A rational local energy for a well with an algebraic tail in three dimensions

(a) A particle in three dimensions has H = −∇² + V with V = −8/(1 + r²)² (ħ²/2m = 1). E₀ is its lowest energy. Bound E₀ by Barta's inequality, with a polynomial factor in the positive function, and by a trial state.
(b) As in (a), with V = −20/(1 + r²)².

Bounds are rounded outwards (lower ones down, upper ones up). Gaps and percentages come from the rounded numbers as printed.

(a) The ground state has no node, so work among radial states. Here ∇²ψ = ψ″ + 2ψ′/r, with weight r². Put y = 1/(1 + r²) ∈ (0, 1], so that y′ = −2ry², r² = 1/y − 1 and V = −8y².

If ψ > 0 and U = Hψ/ψ, the energy of any gψ is ∫ψ²(g′² + Ug²) with the same weight, so E₀ ≥ inf U.

Take ψ = φ = y^(4/3). Then
  ψ′/φ = −8ry/3
  ∇²ψ/φ = 40y/9 − 112y²/9
  U = 40y²/9 − 40y/9
  U + 10/9 = 10/9 − 40y/9 + 40y²/9 = (40/9)(y − 1/2)² ≥ 0
so E₀ ≥ −10/9 > −1.112.

Take ψ = (1 − 5y/32)φ with φ = y^(11/8). Then
  ψ′/φ = r(95y²/128 − 11y/4)
  ∇²ψ/φ = 77y/16 − 8113y²/512 + 2565y³/512
  U = (−77y/16 + 4017y²/512 − 1925y³/512)/(1 − 5y/32)
  (32 − 5y)(U + 1) = 32 − 159y + 4017y²/16 − 1925y³/16 = (y − 1/2)²(507/4 − 1925y/16) + 4(y − 139/512)² + 1159/65536 ≥ 0
so E₀ ≥ −1.

Take ψ = (1 − 3y/5 + 3y²/16)φ with φ = y^(8/5). Then
  ψ′/φ = r(−16y/5 + 78y²/25 − 27y³/20)
  ∇²ψ/φ = 176y/25 − 3718y²/125 + 15417y³/500 − 621y⁴/50
  U = (−176y/25 + 2718y²/125 − 13017y³/500 + 273y⁴/25)/(1 − 3y/5 + 3y²/16)
  (80 − 48y + 15y²)(U + 116/125) = 1856/25 − 75968y/125 + 43836y²/25 − 52068y³/25 + 4368y⁴/5 = (y − 17/20)²[(4368/5)(y − 249/728)² + 6577/45500] + 4(y − 1/4)² + 2323/50000 + 17y/2500 ≥ 0
so E₀ ≥ −116/125 = −0.928.

Upper bound. The mean energy of any trial state is at least E₀. The state ψ = y^a has ⟨yⁿ⁺¹⟩/⟨yⁿ⟩ = (4a + 2n − 3)/(2(2a + n)), and kinetic energy 3a(4a − 3)/(2(2a + 1)). So ⟨H⟩ = 3a(4a − 3)/(2(2a + 1)) − (4a − 1)(4a − 3)/(a(2a + 1)), which has a minimum near a = 1.45, and a = 3/2 gives E₀ ≤ 27/16 − 5/2 = −13/16 < −0.812.

A more flexible state does better. Take ψ = (1 − y/2)φ with φ = y^(7/4), so that ψ′/φ = r(11y²/4 − 7y/2). Averaging over the normalized φ², ⟨yⁿ⁺¹⟩/⟨yⁿ⟩ = 2(n + 2)/(2n + 7), so ⟨y⟩ = 4/7, ⟨y²⟩ = 8/21, ⟨y³⟩ = 64/231 and ⟨y⁴⟩ = 640/3003. Then
  norm = ⟨1 − y + y²/4⟩ = 1 − 4/7 + 2/21 = 11/21
  kinetic = ⟨49y/4 − 63y²/2 + 429y³/16 − 121y⁴/16⟩ = 7 − 12 + 52/7 − 440/273 = 223/273
  potential = ⟨−8y² + 8y³ − 2y⁴⟩ = −64/21 + 512/231 − 1280/3003 = −3776/3003
and E₀ ≤ (223/273 − 3776/3003)/(11/21) = −1323/1573 < −0.841.

So −0.928 ≤ E₀ ≤ −0.841, a gap of 10% of the binding energy. Numerically (uncertified) E₀ ≈ −0.8528. On the same scale the lower bounds −1.112, −1.000 and −0.928 miss it by 30%, 17% and 8.8%, and the upper bounds −0.812 and −0.841 by 4.8% and 1.4%.

(b) Put y = 1/(1 + r²) ∈ (0, 1], so that y′ = −2ry², r² = 1/y − 1 and V = −20y².

Take ψ = φ = y^(7/3). Then
  ψ′/φ = −14ry/3
  ∇²ψ/φ = 154y/9 − 280y²/9
  U = 100y²/9 − 154y/9
  U + 33/5 = 33/5 − 154y/9 + 100y²/9 = (100/9)(y − 77/100)² + 11/900 ≥ 0
so E₀ ≥ −33/5 = −6.6.

Take ψ = (1 − 9y/32)φ with φ = y^(43/16). Then
  ψ′/φ = r(531y²/256 − 43y/8)
  ∇²ψ/φ = 1505y/64 − 108265y²/2048 + 39825y³/2048
  U = (−1505y/64 + 67305y²/2048 − 28305y³/2048)/(1 − 9y/32)
  (32 − 9y)(U + 51/8) = 204 − 6479y/8 + 67305y²/64 − 28305y³/64 = (y − 2/3)²(29313/64 − 28305y/64) + (63/16)(y − 1/3)² ≥ 0
so E₀ ≥ −51/8 = −6.375.

Upper bound. The state ψ = y^a has ⟨yⁿ⁺¹⟩/⟨yⁿ⟩ = (4a + 2n − 3)/(2(2a + n)), and kinetic energy 3a(4a − 3)/(2(2a + 1)). So ⟨H⟩ = 3a(4a − 3)/(2(2a + 1)) − 5(4a − 1)(4a − 3)/(2a(2a + 1)), which has a minimum near a = 2.59, and a = 5/2 gives E₀ ≤ 35/8 − 21/2 = −49/8 = −6.125.

A more flexible state does better. Take ψ = (1 − 7y/16)φ with φ = y³, so that ψ′/φ = r(7y²/2 − 6y). Averaging over the normalized φ², ⟨yⁿ⁺¹⟩/⟨yⁿ⟩ = (2n + 9)/(2(n + 6)), so ⟨y⟩ = 3/4, ⟨y²⟩ = 33/56, ⟨y³⟩ = 429/896 and ⟨y⁴⟩ = 715/1792. Then
  norm = ⟨1 − 7y/8 + 49y²/256⟩ = 1 − 21/32 + 231/2048 = 935/2048
  kinetic = ⟨36y − 78y² + 217y³/4 − 49y⁴/4⟩ = 27 − 1287/28 + 13299/512 − 5005/1024 = 15215/7168
  potential = ⟨−20y² + 35y³/2 − 245y⁴/64⟩ = −165/14 + 2145/256 − 25025/16384 = −565895/114688
and E₀ ≤ (15215/7168 − 565895/114688)/(935/2048) = −9213/1496 < −6.158.

So −6.375 ≤ E₀ ≤ −6.158, a gap of 3.5% of the binding energy. Numerically (uncertified) E₀ ≈ −6.1650. On the same scale the lower bounds −6.600 and −6.375 miss it by 7.1% and 3.4%, and the upper bounds −6.125 and −6.158 by 0.65% and 0.11%.